Young-diagram inequalities for an SU(3) strip with two sites, one triangle and one square per cell

For each n ∈ ℤ, the sites aₙ and bₙ have three states (colours), P swaps two sites, and

H = Σₙ [2 P(aₙ, bₙ) + P(aₙ, aₙ₊₁) + P(aₙ, aₙ₊₂) + P(bₙ, bₙ₊₂)].

Bound the ground-state energy per cell, e, in exact rationals.

Bounds and percentage ranges are rounded outwards (lower ends down, upper ends up), but values after ≈ are rounded to the nearest. The gap and percentages come from the printed bounds.

Averaged over n, let x = ⟨P(aₙ, bₙ)⟩, y = ⟨P(aₙ, aₙ₊₁)⟩, z = ⟨P(aₙ, aₙ₊₂)⟩ and u = ⟨P(bₙ, bₙ₊₂)⟩, so that e = 2x + y + z + u. A block here is two groups of sites, with one coupling inside each and one between them. The sum P(A) of all swaps in a group equals Σ(column − row) over the boxes of its Young diagram, which has at most three rows and is written by row lengths. The swaps across are P(A; B) = P(A ∪ B) − P(A) − P(B), and α⊗β → γ gives the diagrams of A, B and A ∪ B. A block's lowest level, averaged over its images under the lattice's symmetries, is a linear inequality on the means, and a linear program combines these.

Single bonds give x ≥ −1, y ≥ −1, z ≥ −1 and u ≥ −1, so e ≥ −2 − 1 − 1 − 1 = −5. Such blocks of three gain nothing in x, y, z and u alone.

Blocks of four sites:
- P(a₁, b₂, a₃; a₂) is least for [21]⊗[1] → [211], at −2 − 0 = −2, so x + 2y ≥ −2 (the last optimum had −3).
- P(a₁, b₃; b₁, a₃) is least for [11]⊗[2] → [211], at −2 + 1 − 1 = −2, tied with [2]⊗[11] → [211] and [2]⊗[2] → [22], so 2x + z + u ≥ −2 (was −4).
- P(b₁, a₃, b₅; b₃) is least for [21]⊗[1] → [211], at −2 − 0 = −2, so x + 2u ≥ −2 (was −3).
- P(a₁, a₄; a₂, a₃) is least for [11]⊗[2] → [211], at −2 + 1 − 1 = −2, tied with [2]⊗[11] → [211] and [2]⊗[2] → [22], so y + z ≥ −1 (was −2).
Then e = (3/8)(x + 2y) + (3/4)(2x + z + u) + (1/8)(x + 2u) + (1/4)(y + z) ≥ −3/4 − 3/2 − 1/4 − 1/4 = −11/4 = −2.75. An optimal point is x = −1/2, y = −3/4, z = −1/4, u = −3/4.

Blocks of five sites:
- P(a₁, b₂, a₃, a₄; a₂) is least for [22]⊗[1] → [221], at −2 − 0 = −2, tied with [31]⊗[1] → [311], so x + 2y + z ≥ −2 (was −9/4).
Then e = (1/6)(x + 2y) + (1/3)(x + 2y + z) + (2/3)(2x + z + u) + (1/6)(x + 2u) ≥ −1/3 − 2/3 − 4/3 − 1/3 = −8/3 ≈ −2.6667. An optimal point is x = −2/3, y = −2/3, z = 0, u = −2/3. Such blocks of six gain nothing in x, y, z and u alone.

Bring in the uncoupled p = ⟨P(aₙ, bₙ₊₁) + P(bₙ, aₙ₊₁)⟩/2, which must cancel in the end:
- P(a₁, a₂, b₃, a₄, a₅; a₃) is least for [32]⊗[1] → [321], at 0 − 2 = −2, tied with [41]⊗[1] → [411], so x + 2y + 2z ≥ −2.
- 3P(a₁, b₂, a₃; a₂) − P(a₁, b₂, a₃) is least for [21]⊗[1] → [211], at 3(−2 − 0) − 0 = −6, tied with [3]⊗[1] → [31], so 3x + 6y − z − 2p ≥ −6.
- P(a₁, b₂, b₃, a₄; a₂, a₃) + P(a₂, a₃) is least for [22]⊗[2] → [222], at (−3 − 0 − 1) + 1 = −3, tied with [4]⊗[11] → [411], so 2x + 3y + 2z + 2p ≥ −3.
Then e = (7/50)(x + 2y + 2z) + (2/25)(3x + 6y − z − 2p) + (2/25)(2x + 3y + 2z + 2p) + (16/25)(2x + z + u) + (9/50)(x + 2u) ≥ −7/25 − 12/25 − 6/25 − 32/25 − 9/25 = −66/25 = −2.64. An optimal point is x = −16/25, y = −16/25, z = −1/25, u = −17/25, p = 7/50.

Bring in the uncoupled q = ⟨P(bₙ, bₙ₊₁)⟩, r = ⟨P(aₙ, bₙ₊₂) + P(bₙ, aₙ₊₂)⟩/2 and t = ⟨P(aₙ, aₙ₊₃)⟩, which must cancel in the end:
- 4P(a₁, b₂, b₃, a₄; a₂, a₃) + P(a₁, b₂, b₃, a₄) + 7P(a₂, a₃) is least for [211]⊗[11] → [222], at 4(−3 + 2 + 1) + (−2) + 7×(−1) = −9, tied with [22]⊗[2] → [222], [31]⊗[11] → [321] and [4]⊗[11] → [411], so 8x + 15y + 8z + 10p + q + 2r + t ≥ −9.
- 2P(b₁, a₃; b₃) − P(b₁, a₃) is least for [11]⊗[1] → [111], at 2(−3 + 1) − (−1) = −3, tied with [2]⊗[1] → [21], so 2x + 2u − r ≥ −3.
- −2P(b₁, b₃; b₂) + P(b₁, b₃) is least for [11]⊗[1] → [21], at −2(0 + 1) + (−1) = −3, tied with [2]⊗[1] → [3], so u − 4q ≥ −3.
- P(a₁, a₄) is ±1, so t ≤ 1.
Then e = (163/1046)(x + 2y + 2z) + (40/523)(3x + 6y − z − 2p) + (8/523)(8x + 15y + 8z + 10p + q + 2r + t) + (336/523)(2x + z + u) + (153/1046)(x + 2u) + (16/523)(2x + 2u − r) + (2/523)(u − 4q) − (8/523)t ≥ −163/523 − 240/523 − 72/523 − 672/523 − 153/523 − 48/523 − 6/523 − 8/523 = −1362/523 ≈ −2.6042. An optimal point is x = −316/523, y = −316/523, z = −49/523, u = −365/523, p = 343/1046, q = 301/523, r = 207/523, t = 1.

All two-group blocks of up to six among nine consecutive sites (ordered a₁, b₁, a₂, …), with 13 unknowns, give e ≥ −2.5910 from 10 inequalities, a separate certificate that is not printed. The uncoupled p, q, r and t were picked with hindsight, by trying subsets of the means in this program's certificate.

From above, take products of antisymmetrized blocks. A swap is −1 inside one, and between blocks its mean is the chance of equal colours. Periods of 1, 2, 3 and 4 cells were searched.
- Single sites, repeated every three cells: give colour 1 to a₁, b₃, colour 2 to b₁, a₂ and colour 3 to b₂, a₃. Then x = 0, y = 0, z = 0 and u = 0, so e ≤ 0.
- Pairs, repeated every three cells: antisymmetrize a₁b₁ in colours {1, 2}, a₂b₂ in colours {1, 3} and a₃b₃ in colours {2, 3}. Then x = −1, y = 1/4, z = 1/4 and u = 1/4, so e ≤ −5/4 = −1.25.
- Up to three sites: nothing lower was found.

Numerically, weighted clusters of 9 sites certify e ≥ −2.227 (1 s), and a matrix-product state of bond dimension 32 certifies e ≤ −1.770 (3 s). The gap between the rational bounds −2.5910 (from all two-group blocks) and −5/4 is 1.34, about 39% of the best upper bound's depth below the infinite-temperature energy of 5/3. By the numerical bounds, the rational lower bound's own error is 27 to 62% of that gap.

The matrix-product state has x = −0.791, y = −0.251, z = 0.208, u = −0.146, p = 0.172, q = 0.291, r = 0.389 and t = 0.410 (uncertified).

With coupling J on the y, z and u bonds, e = 2x + Jy + Jz + Ju. Leaving out the uncoupled pairs, the inequalities above give:

J | optimal x, y, z, u | e ≥
0 to 4/5 | −1, −1/2, 1/2, −1/2 | −2 − (1/2)J
4/5 to 2 | −2/3, −2/3, 0, −2/3 | −4/3 − (4/3)J
2 to 8 | 0, −4/5, −1/5, −1 | −2J